The mass polarization in the lowest ³S° level of Fe²²⁺, from bounds on energies

Fe²²⁺ has four electrons around a clamped point nucleus of charge Z = 26. In the continuum, H = Σᵢ(pᵢ²/2 − 26/rᵢ) + Σᵢ<ⱼ 1/rᵢⱼ hartree. The sector ³S° has spin 1, L = 0 and odd parity, with multiplets at E₁ ≤ E₂ ≤ …. Enclose the mean of A = Σᵢ<ⱼ pᵢ·pⱼ in the exact state at E₁.

Bounds, including those on the percentage change in the shift, are rounded outwards (lower ones down, upper ones up). Widths and that change come from the printed bounds.

Let E(s) be the lowest ³S° level of H + sA. Using the exact state as a trial function for it gives E(s) ≤ E₁ + s⟨A⟩. So an upper bound on E₁ and a lower bound on E(s) confine ⟨A⟩, from below if s > 0 and from above if s < 0. With 320 Gaussians exp(−Σ aᵢⱼ rᵢ·rⱼ) times u·(v × w), with u, v and w linear in the rᵢ, projected on ³S°, E₁ ≤ −560.39079. That state has ⟨A⟩ = 47.83, which isn't a bound. A separate calculation gives E₁ ≥ −560.393 and E₂ ≥ −521.919.

With T the kinetic energy, (Σpᵢ)² ≥ 0 gives A ≥ −T, and Σ(pᵢ − pⱼ)² ≥ 0 gives A ≤ 3T. The virial theorem has ⟨T⟩ = −E₁, so for free −560.393 ≤ ⟨A⟩ ≤ 1681.179.

Temple's inequality for H + sA needs a lower bound ρ on its second level. The kinetic energy T + sA is at least (1 − s)T for s > 0, and (1 − 3|s|)T for s < 0. By dilation, −521.919 divided by the same factor will do. It sinks to −560.39079 at s = 0.069 and s = −0.023, which limits the steps. We reoptimize the Gaussians for each s, and use the form of the inequality that weights the residual by inverse kinetic energy, in ball arithmetic. The sixth column is the width of E(s)'s enclosure divided by the size of s.
s | ρ | E(s) ≤ | E(s) ≥ | ⟨A⟩ | width per step | seconds
−0.01 | −538.061 | −560.90765 | −560.91068 | ≤ 51.99 | 0.30 | 280
−0.003 | −526.659 | −560.53775 | −560.53976 | ≤ 49.66 | 0.67 | 250
−0.001 | −523.490 | −560.43901 | −560.44085 | ≤ 50.06 | 1.8 | 220
0.001 | −522.442 | −560.34334 | −560.34513 | ≥ 45.66 | 1.8 | 220
0.003 | −523.490 | −560.25075 | −560.25257 | ≥ 46.07 | 0.61 | 280
0.01 | −527.191 | −559.95074 | −559.95288 | ≥ 43.79 | 0.21 | 250

The best steps are 0.003 and −0.003, so 46.07 ≤ ⟨A⟩ ≤ 49.66, a width of 0.64% of the kinetic energy. At s = 0 the same inequality gives E₁ ≥ −560.39256, a width of only 0.0018. The upper bounds at s = 0 and ±0.01 bend as −380s², so a step costs about 380|s| + 0.0018/|s|. That is least at |s| = 0.0022, where the two sides add up to 3.3, against the actual 3.6.

To first order a nucleus of mass M shifts the level by ⟨(Σpᵢ)²⟩/2M = (−E₁ + ⟨A⟩)/M. With −560.39256 ≤ E₁ ≤ −560.39079, the numerator lies in [606.4, 610.1]. In this level, 1s2p³ at large Z, the momenta are proved to be parallel on average, which adds 8.22 to 8.87% to the shift that reduced masses alone would give.